Local-energy lower bounds in the M = 0⁺ sector of charges −2, −3, +6 with masses 3, 1, ∞ in a plane

Particles 1, 2 and 3 have charges −2, −3, +6 and masses 3, 1, ∞, and move in a continuous plane, with 1/r potentials. With ħ = 1,
H = p₁²/6 + p₂²/2 − 12/r₁ − 18/r₂ + 6/r₁₂,
where r₁ and r₂ are measured from particle 3.
The M = 0⁺ sector has angular momentum 0 and even parity under reflection. Its continuum starts at E∞ = −864, the 1s energy of the pair (1, 3). Bound the bottom E₁ of its spectrum from below without knowing any higher level, with gaps relative to the binding energy B = E∞ − E₁.

Bounds and the final range are rounded outwards (lower ends down, upper ends up). Gaps come from the printed numbers.

Barta's inequality. Take φ = exp(−S), which needn't be normalizable. Writing ψ = φf gives ⟨H⟩ = ∫ |φ|² Σᵢ|∇ᵢf|²/(2mᵢ) + ⟨Hφ/φ⟩, so E₁ is at least the infimum of the local energy Hφ/φ = V + Σᵢ(ΔᵢS − |∇ᵢS|²)/(2mᵢ). The poles of the potential V cancel if S's slope in each distance is exactly that pair's reduced mass times its attraction, divided by ½ (in a plane), here 3 × 12/0.5, 1 × 18/0.5 and −0.75 × 6/0.5. That gives S₀ = 72r₁ + 36r₂ − 9r₁₂ and, with θᵢ the angle at particle i,
Hφ/φ = −1566 + 216 cos θ₁ + 324 cos θ₂.
This is least on a straight line, since a stationary triangle would need all three cosines' coefficients to share a strict sign. With particle 1, 2 or 3 in the middle it is −1458, −1674 or −1026, so E₁ ≥ −1674. Dropping the repulsion gives −1512, which is better. From above, 126 Hylleraas terms give E₁ ≤ −1214.31, which sets the scale B ≈ 350.3.

Cubic corrections. Take S = S₀ + P/(ℓ² + r₁² + r₂²) with ℓ = 0.08, where the cubic P leaves those slopes unchanged wherever two particles meet. Hφ/φ is concave in P, so the best P solves a convex problem. Its terms were dropped one at a time, always the one least missed on a sample of triangles. The table admits them in the reverse order, and gives the best bound so far:
term added | E₁ ≥ | gap/B
r₁(r₂² − r₁₂²) | −1674 | 1.3
r₁₂² | −1562 | 0.99
r₂³ | −1490 | 0.79
r₁³ | −1456 | 0.69
r₁₂³ | −1422 | 0.59
r₂(r₁² − r₁₂²) | −1396 | 0.52
[r₁r₂(r₁ + r₂ − r₁₂) + r₁₂(r₁² + r₂²)/2] | −1377 | 0.46
r₂² | −1373 | 0.45
r₁₂(r₁² − r₂²) | −1361 | 0.42
r₁² | −1361 | 0.42
With all the terms, ℓ = 0.004 gives −1471, ℓ = 0.01 gives −1436 and ℓ = 0.03 gives −1383.

Certificates. Clearing denominators turns Hφ/φ − E into a polynomial of degree 11, and its Bernstein coefficients are checked to be nonnegative on boxes of size and shape that cover all triangles, however large. With P's coefficients rounded, which can cost a little,
P = 0.27r₁₂² − 5.2r₁(r₂² − r₁₂²) proves E₁ ≥ −1563;
P = 0.75r₁₂² − 17r₁³ − 8.6r₂³ − 2.4r₁₂³ − 4.7r₁(r₂² − r₁₂²) proves E₁ ≥ −1431;
P = 0.273r₂² + 0.641r₁₂² − 27.6r₁³ − 15.3r₂³ − 8.52r₁₂³ − 6.84r₁(r₂² − r₁₂²) − 11.6r₂(r₁² − r₁₂²) + 6.11r₁₂(r₁² − r₂²) + 11.5[r₁r₂(r₁ + r₂ − r₁₂) + r₁₂(r₁² + r₂²)/2] proves E₁ ≥ −1361. On a few triangles, the local energy of S₀ compares as follows with that for the last P, whose three parts use the unrounded slopes:
r₁, r₂, r₁₂ | Hφ/φ for S₀ | S's three slopes | V | terms linear in S | quadratic term | Hφ/φ
0.03, 0.06, 0.06 | −1229 | 68.8, 26.6, −1.50 | −600 | 433 | −1101 | −1268
0.03, 0.06, 0.09 | −1026 | 70.6, 28.1, −3.57 | −633 | 430 | −1049 | −1252
0.03, 0.15, 0.12 | −1458 | 74.0, 18.2, −2.17 | −470 | 432 | −1096 | −1134
0.03, 0.15, 0.18 | −1026 | 75.5, 21.4, −7.20 | −487 | 444 | −879 | −922
0.06, 0.03, 0.03 | −1674 | 52.8, 36.3, −1.42 | −600 | 757 | −1153 | −996
0.06, 0.3, 0.3 | −1227 | 76.3, 20.8, −6.78 | −240.00 | 221.52 | −1060.26 | −1078.74
0.09, 0.12, 0.15 | −1177 | 62.6, 25.2, −2.56 | −243 | 81 | −891 | −1053
0.15, 0.06, 0.12 | −1467 | 44.2, 39.2, 2.11 | −330 | 346 | −1100 | −1084

What holds the cubic bound down at ℓ = 0.08. The dual optimum (uncertified) is a distribution over the triangles where Hφ/φ is least. Each row merges nearby triangles and shows the heaviest:
weight | r₁, r₂, r₁₂
42% | 0.0274, 0.0367, 0.0576
24% | 0.0022, 0.0344, 0.0322 (flat)
20% | 0.00870, 0.00870, ≈ 0 (flat)
6% | infinitely large, as 1.00 : 1.00 : ≈ 0 (flat)
5% | 0.0166, ≈ 0, 0.0166 (flat)
3% | infinitely large, as 1.00 : ≈ 0 : 1.00 (flat)
< 1% | all others

Higher degrees. Take S = S₀ + P/(ℓ² + r₁² + r₂²)ⁿ, with P of degree 2n + 1 and ℓ from a coarse scan:
n | coefficients | ℓ | E₁ ≥ | gap/B | seconds
1 | 10 | 0.08 | −1361 | 0.42 | 1
2 | 40 | 0.03 | −1243.5 | 0.083 | 4
3 | 98 | 0.02 | −1220.55 | 0.018 | 20
So −1220.55 ≤ E₁ ≤ −1214.31. The binding energy lies between 350.31 and 356.55.